Handy–Bessis bounds for the potential 1/r⁶ + 0.1r² (two dimensions, ℓ = 1)

A particle in two dimensions has H = p² + V(r), with V = 1/r⁶ + 0.1r² and ħ = 2m = 1. Its angular momentum is ℓ = 1. Bound the lowest level of this sector, E₀.

Bounds, including derived ones, are rounded outwards (lower ones down, upper ones up). Widths come from the printed numbers.

The reduced radial function u obeys −u″ + Uu = Eu, with U = r⁻⁶ + 0.75r⁻² + 0.1r², and vanishes at the origin faster than any power. The lowest state has no node, so μₜ = ∫rᵗu dr are the moments of a positive measure. For a test function h, (H − E)h = R with
  R = −h″ + (0.1r² + 0.75r⁻² + r⁻⁶ − E)h.
At E = E₀, ∫Ru dr = 0. Taking h = rᵗ for any integer t gives
  0.1μₜ₊₂ − Eμₜ − 0.25(2t + 1)(2t − 3)μₜ₋₂ + μₜ₋₆ = 0
With μ₀ = 1, in terms of E, μ₁, μ₋₁, μ₂, μ₋₂, μ₃, μ₋₃ and μ₋₄,
  μ₋₆ = E − 0.1μ₂ − 0.75μ₋₂
  μ₋₇ = −0.1μ₁ + Eμ₋₁ + 1.25μ₋₃
  μ₋₅ = Eμ₁ − 0.75μ₋₁ − 0.1μ₃
  μ₋₈ = −0.1 + Eμ₋₂ + 5.25μ₋₄

Their Hankel matrix must be positive, also when weighted by r. Where that fails, some h has R > 0, which the integral above forbids at E₀. At E = 1.1,
  h = r³ − 12r² + 42r − 31 + 10r⁻¹
  h″ = 6r − 24 + 20r⁻³
  R = 0.1r⁵ − 1.2r⁴ + 3.1r³ + 10.1r² − 50.45r + 49.1 + 20.5r⁻¹ − 23.25r⁻² − 11.5r⁻³ − 12r⁻⁴ + 42r⁻⁵ − 31r⁻⁶ + 10r⁻⁷
R is positive for r > 0, with minimum 0.50 at r ≈ 2.10. As h > 0 too, the local energy E + R/h exceeds E, and E₀ > 1.1 (Barta).
At E = 1.8,
  h = r⁴ − 22r³ + 173r² − 550r + 606 − 280r⁻¹ + 50r⁻²
  h″ = 12r² − 132r + 346 − 560r⁻³ + 300r⁻⁴
  R = 0.1r⁶ − 2.2r⁵ + 15.5r⁴ − 15.4r³ − 262.05r² + 1077.5r − 1302.05 + 91.5r⁻¹ + 365.5r⁻² + 328r⁻³ − 89.5r⁻⁴ − 550r⁻⁵ + 606r⁻⁶ − 280r⁻⁷ + 50r⁻⁸
R is positive for r > 0, with minimum 1.7 at r ≈ 1.35. Here h changes sign at r ≈ 0.708 and 4.95. Kept only where h < 0, so that hR < 0, the test function is a trial state of energy below E, so E₀ < 1.8.
At E = 1.6,
  h = r⁵ − 15r⁴ + 60r³ + 80r² − 840r + 1016 − 420r⁻¹ + 40r⁻² + 10r⁻³
  h″ = 20r³ − 180r² + 360r + 160 − 840r⁻³ + 240r⁻⁴ + 120r⁻⁵
  R = 0.1r⁷ − 1.5r⁶ + 4.4r⁵ + 32r⁴ − 199.25r³ + 142.35r² + 987r − 1721.6 + 44r⁻¹ + 683r⁻² + 569r⁻³ − 130r⁻⁴ − 952.5r⁻⁵ + 1016r⁻⁶ − 420r⁻⁷ + 40r⁻⁸ + 10r⁻⁹
R is positive for r > 0, with minimum 2.8 at r ≈ 1.45. Here h changes sign at r ≈ 0.668 and 5.17, so E₀ < 1.6.
The table has the best bounds found as more moments are used, each with an exactly checked h. Diagonalization guides the search for E. The interval's width is relative to the first excitation energy in this sector, E₁ − E₀ ≈ 1.35.

moments | matrix size | E₀ | width | seconds
r⁻⁵ to r³ | 5 | ≥ 0.58 | — | 0.03
r⁻⁶ to r⁴ | 6 | ≥ 0.58 | — | 0.04
r⁻⁷ to r⁵ | 7 | ≥ 1.20 | — | 0.05
r⁻⁸ to r⁶ | 8 | [1.20, 1.69] | 0.36 | 0.06
r⁻⁹ to r⁷ | 9 | [1.29, 1.53] | 0.18 | 0.07
r⁻¹¹ to r⁹ | 11 | [1.383, 1.408] | 0.019 | 0.1
r⁻¹³ to r¹¹ | 13 | [1.3997, 1.4044] | 0.0035 | 0.2
r⁻¹⁵ to r¹³ | 15 | [1.40093, 1.40133] | 3.0×10⁻⁴ | 0.2
r⁻¹⁷ to r¹⁵ | 17 | [1.40103, 1.401107] | 5.7×10⁻⁵ | 0.3
r⁻²¹ to r¹⁹ | 21 | [1.40109490, 1.4010957] | 5.9×10⁻⁷ | 0.7

With moments from r⁻¹¹ to r⁹: without the matrix weighted by r, only E₀ ≥ 0.85 is found.

E₀ is concave in the coefficient of r⁻⁶ in V, with slope ⟨r⁻⁶⟩. The same method gives E₀ ≥ 1.3983289 at 0.95 and E₀ ≥ 1.4037729 at 1.05. The chords to E₀ ≤ 1.4010957 at 1 put ⟨r⁻⁶⟩ in [0.0535, 0.0554], and diagonalization gives 0.0544.

Let E* be the lowest level for ℓ = 2. With test functions h,
  R = −h″ + (0.1r² + 3.75r⁻² + r⁻⁶ − E)h
  0.1μₜ₊₂ − Eμₜ − 0.25(2t + 3)(2t − 5)μₜ₋₂ + μₜ₋₆ = 0
  μ₋₆ = E − 0.1μ₂ − 3.75μ₋₂
  μ₋₇ = −0.1μ₁ + Eμ₋₁ − 1.75μ₋₃
  μ₋₅ = Eμ₁ − 3.75μ₋₁ − 0.1μ₃
At E = 1.6,
  h = r³ − 13r² + 50r − 44 + 16r⁻¹
  h″ = 6r − 26 + 32r⁻³
  R = 0.1r⁵ − 1.3r⁴ + 3.4r³ + 16.4r² − 80.65r + 47.65 + 161.9r⁻¹ − 165r⁻² + 29r⁻³ − 13r⁻⁴ + 50r⁻⁵ − 44r⁻⁶ + 16r⁻⁷
R is positive for r > 0, with minimum 0.43 at r ≈ 2.75. Also h > 0, so E* > 1.6.
At E = 2.8,
  h = r⁴ − 30r³ + 310r² − 1250r + 1730 − 950r⁻¹ + 200r⁻²
  h″ = 12r² − 180r + 620 − 1900r⁻³ + 1200r⁻⁴
  R = 0.1r⁶ − 3r⁵ + 28.2r⁴ − 41r³ − 703.25r² + 3472.5r − 4281.5 − 2027.5r⁻¹ + 5928.5r⁻² − 1692.5r⁻³ − 140r⁻⁴ − 1250r⁻⁵ + 1730r⁻⁶ − 950r⁻⁷ + 200r⁻⁸
R is positive for r > 0, with minimum 1.2 at r ≈ 5.18. Here h changes sign at r ≈ 1.06 and 5.57, so E* < 2.8.
Moments from r⁻²¹ to r¹⁹ put E* in [1.9211540, 1.9211559], and E* − E₀ in [0.5200583, 0.5200610].